Density-matrix bounds for nitrosophosphaethyne (PCNO) as the C–N bond stretches, (8e, 8o)

The model geometry is linear, with these bond lengths in Å: C–P 1.65; C–N 1.20; N–O 1.19. From there C–N is set to r = 1, 1.2, 1.4, 1.7, 2, 2.4 and 3 Å, the pieces moving rigidly. At each point H is the Coulomb Hamiltonian of 8 electrons in the 8 natural orbitals of a ¹A₁ CASSCF/def2-SVP solution, with 14 inner orbitals (10 a₁, 2 b₁, 2 b₂) kept full. The orbitals are instead those of ¹B₁ at 2, 2.4 and 3 Å. This finite model is defined by its integrals in double precision, and its lower bounds say nothing about the continuum.

Orbitals at 1.2 Å (C2v labels; main atomic weights):
1 (a₁): σ(C–N); N 2p 33%, C 2p 30%, N 2s 24%
2 (b₁), 3 (b₂): π(C–P, C–N); C 2p 53%, N 2p 31%
4 (b₁), 5 (b₂): nonbonding π; P 3p 77%, N 2p 14%
6 (b₁), 7 (b₂): π*(C–P, C–N); C 2p 46%, N 2p 33%
8 (a₁): σ*(C–N); N 2s 32%, C 2s 31%, C 2p 24%

E(r) is H's lowest singlet eigenvalue, in millihartree (mEh) from −507.467 hartree. The correlation energy will mean its depth below Φ, the closed-shell determinant of these orbitals with most weight in that state (or the lowest, where none has any). How do the lower bounds hold up along this path, and do MP2 or coupled cluster fall below them?

Energy bounds are rounded outwards (lower ones down, upper ones up), and MP2, CCSD and CCSD(T) energies towards E. The bounds' gaps, and the percentages that follow, come from the printed numbers.

⟨H⟩ is linear in the one- and two-electron density matrices (the moments), so its minimum under conditions that every state obeys is a lower bound, here certified in interval arithmetic. The minimizing moments are called the optimum. With annihilators a, occupations n = a†a and their total N, ⟨B†B⟩ ≥ 0 for any linear combination B of monomials aa (D), a†a† (Q) or a†a (G). For aaa (T1) or a†aa (T2), the three-electron terms cancel in ⟨B†B + BB†⟩ ≥ 0. The moments are spin-invariant, and obey the sum rules ⟨X(N − 8)⟩ = ⟨XS_z⟩ = 0 for X = 1 or a†a.

Full CI gives the trial state Ψ, which is numerically exact, so the gaps below are the lower bounds' own slack.
r | state | natural occupations | weight of Φ | correlation energy | E ≤
1 Å | ¹A₁ | 1.99 1.96 1.96 1.00 1.00 0.03 0.03 0.01 | 0.48 | 111 | −34.945
1.2 Å | ¹A₁ | 1.98 1.94 1.94 1.00 1.00 0.06 0.06 0.02 | 0.46 | 136 | −136.39
1.4 Å | ¹A₁ | 1.97 1.91 1.91 1.00 1.00 0.09 0.09 0.03 | 0.43 | 158 | −87.42
1.7 Å | ¹A₁ | 1.95 1.89 1.89 1.00 1.00 0.12 0.12 0.05 | 0.42 | 155 | 20.14
2 Å | ¹B₁ | 1.98 1.83 1.83 1.00 1.00 0.17 0.17 0.02 | < 0.01 | 383 | −5.99
2.4 Å | ¹B₁ | 1.98 1.84 1.84 1.00 1.00 0.16 0.16 0.02 | < 0.01 | 398 | −40.46
3 Å | ¹B₁ | 1.98 1.84 1.84 1.00 1.00 0.16 0.16 0.02 | < 0.01 | 425 | −53.559
At every point, Φ is a poor reference. It may lie well above the Hartree–Fock determinant, which would make the relative gaps there look smaller.

Lower bounds, with each gap as a share of the correlation energy:
r | DQ | DQG | DQG+T1 | DQG+T1+T2
1 Å | −666 (569%) | −52.04 (15%) | −42.22 (6.6%) | −36.002 (0.95%)
1.2 Å | −1006 (639%) | −169.4 (24%) | −150.05 (10%) | −139.66 (2.4%)
1.4 Å | −1345 (796%) | −137.1 (31%) | −109.5 (14%) | −94.57 (4.5%)
1.7 Å | −1675 (1094%) | −32.5 (34%) | −8.6 (19%) | 9.87 (6.6%)
2 Å | −1533 (399%) | −27.0 (5.5%) | −14.76 (2.3%) | −8.58 (0.68%)
2.4 Å | −1689 (414%) | −57.41 (4.3%) | −46.00 (1.4%) | −42.53 (0.52%)
3 Å | −1837 (420%) | −69.05 (3.6%) | −58.08 (1.1%) | −55.478 (0.45%)
mean seconds | 0.06 | 0.1 | 0.2 | 1.3

Next is the DQG optimum, uncertified. An eigenvalue is the least value of a condition's mean square over B with coefficients of norm 1 (– if above −10⁻⁵). At 1 Å, 1.2 Å, 1.4 Å and 1.7 Å another singlet is so close that the optimum may resemble a mixture of states.
r | DQG gap | largest difference from Ψ's occupations | T1 eigenvalue | T2 eigenvalue | gap closed by T1
1 Å | 17.095 | 0.012 | −0.012 | −0.020 | 57%
1.2 Å | 33.01 | 0.030 | −0.031 | −0.040 | 59%
1.4 Å | 49.68 | 0.041 | −0.047 | −0.061 | 56%
1.7 Å | 52.64 | 0.058 | −0.053 | −0.068 | 45%
2 Å | 21.01 | 0.026 | −0.029 | −0.047 | 58%
2.4 Å | 16.95 | 0.039 | −0.032 | −0.049 | 67%
3 Å | 15.491 | 0.039 | −0.033 | −0.053 | 71%

At 1.2 Å, Ψ has the leading weights |22220000⟩ 0.458, |22202000⟩ 0.458, |22111100⟩ 0.010 (digits are occupations of that point's natural orbitals, in order). The DQG optimum violates T1, for example on orbitals 2 [π(C–P, C–N)], 4 [nonbonding π] and 6 [π*(C–P, C–N)]. For B = a₆↑a₄↑a₂↑ (braces are anticommutators), {B†, B} = n₂↑n₄↑n₆↑ + (1−n₂↑)(1−n₄↑)(1−n₆↑) = 1 − n₂↑ − n₄↑ − n₆↑ + n₂↑n₄↑ + n₂↑n₆↑ + n₄↑n₆↑ has the mean 0.002 in Ψ, but −0.022 in that optimum. Alone, this inequality gives E ≥ −165.9, closing 11% of the gap.

That optimum also violates T2, for example on orbitals 2, 3 [π(C–P, C–N)], 5 [nonbonding π] and 6, 7 [π*(C–P, C–N)]. Take B₁ = a†₂↓a₅↑a₃↑ and B₂ = a†₆↓a₇↑a₅↑.
rounded mean of | Ψ | DQG
{B₁†, B₁} = (1−n₂↓)n₃↑n₅↑ + n₂↓(1−n₃↑)(1−n₅↑) = n₂↓ − n₂↓n₃↑ − n₂↓n₅↑ + n₃↑n₅↑ | 0.020 | −0.001
{B₂†, B₂} = n₅↑(1−n₆↓)n₇↑ + (1−n₅↑)n₆↓(1−n₇↑) | 0.020 | −0.001
{B₁†, B₂} = −[n₅↑ + (1−n₅↑)]a†₃↑a†₆↓a₇↑a₂↓ = −a†₃↑a†₆↓a₇↑a₂↓ | −0.010 | −0.016
The last column's −0.001 for B₁ is already impossible, and the cross term makes it worse. For B = B₁ + B₂, ⟨B†B + BB†⟩ = −0.001 − 0.001 − 2×0.016 = −0.034, against 0.020 in Ψ. Alone, this 2×2 block gives E ≥ −168.2, closing 3.6% of the gap.

At 1.7 Å, where the DQG gap is largest in mEh, Ψ has the leading weights |22202000⟩ 0.418, |22220000⟩ 0.418, |22111100⟩ 0.023. The DQG optimum violates T1, for example on orbitals 2 [π(C–P)], 4 [π*(N–O)] and 6 [π*(C–P, C–N)]. For B = a₆↑a₄↑a₂↑, {B†, B} = n₂↑n₄↑n₆↑ + (1−n₂↑)(1−n₄↑)(1−n₆↑) = 1 − n₂↑ − n₄↑ − n₆↑ + n₂↑n₄↑ + n₂↑n₆↑ + n₄↑n₆↑ has the mean 0.004 in Ψ, but −0.041 in that optimum. Alone, this inequality gives E ≥ −28.4, closing 7.8% of the gap.

That optimum also violates T2, for example on orbitals 3 [π(C–P)], 4 [π*(N–O)] and 7 [π*(C–P, C–N)]. For B = a†₄↓a₇↑a₃↑, {B†, B} = n₃↑(1−n₄↓)n₇↑ + (1−n₃↑)n₄↓(1−n₇↑) = n₄↓ − n₃↑n₄↓ + n₃↑n₇↑ − n₄↓n₇↑ has the mean 0.021 in Ψ, but −0.023 in that optimum. Alone, this inequality gives E ≥ −32.1, closing 0.8% of the gap.

At 3 Å, Ψ has the leading weights |22211000⟩ 0.814, |20211020⟩ 0.035, |22011200⟩ 0.035. The DQG optimum violates T2, for example on orbitals 2 [π(C–P)], 4 [π*(N–O)], 5 [σ on C] and 7 [π*(C–P)]. Take B₁ = a†₄↓a₅↓a₂↑ and B₂ = a†₄↓a₇↓a₅↑.
rounded mean of | Ψ | DQG
{B₁†, B₁} = n₂↑(1−n₄↓)n₅↓ + (1−n₂↑)n₄↓(1−n₅↓) = n₄↓ − n₂↑n₄↓ + n₂↑n₅↓ − n₄↓n₅↓ | 0.478 | 0.489
{B₂†, B₂} = (1−n₄↓)n₅↑n₇↓ + n₄↓(1−n₅↑)(1−n₇↓) | 0.034 | −0.001
{B₁†, B₂} = [(1−n₄↓) + n₄↓]a†₂↑a†₅↓a₇↓a₅↑ = a†₂↑a†₅↓a₇↓a₅↑ | −0.090 | −0.091
The last column's −0.001 for B₂ is already impossible, and the cross term makes it worse. For B = B₁ + 4B₂, ⟨B†B + BB†⟩ = 0.489 − 16×0.001 − 8×0.091 = −0.255, against 0.302 in Ψ. Alone, this 2×2 block, the better of two tried, gives E ≥ −68.69, closing 2.3% of the gap.

MP2, CCSD (iterated from the CISD amplitudes) and CCSD(T) are floating-point values for the same H, on the restricted Hartree–Fock solution that Φ relaxes to. A – means that the method was not run, the reference being too poor, or did not converge.
r | HOMO–LUMO gap (hartree) | MP2 | CCSD | CCSD(T)
1 Å | 0.28 | −7.6 | −29.3 | −34.59
1.2 Å | 0.27 | −106.0 | −127.3 | −134.1
1.4 Å | 0.29 | −39.5 | −76.2 | −84.9
1.7 Å | 0.33 | 65.7 | 32.4 | 25.4
2 Å | – | – | – | –
2.4 Å | – | – | – | –
3 Å | – | – | – | –
All the values shown lie above the upper bounds, and so above E.

One point's lower bound and another's upper bound enclose E(3 Å) − E(1.2 Å), which the trial energies put at 82.831.
conditions | at least | at most | width over that
DQG | −69.05 − (−136.39) = 67.34 | −53.559 − (−169.4) = 115.841 | 59%
DQG+T1 | −58.08 − (−136.39) = 78.31 | −53.559 − (−150.05) = 96.491 | 22%
DQG+T1+T2 | −55.478 − (−136.39) = 80.912 | −53.559 − (−139.66) = 86.101 | 6.3%
DQG+T1 proves that 1.2 Å is the lowest of these points in this orbital space, whereas DQG cannot rule out 1.4 Å.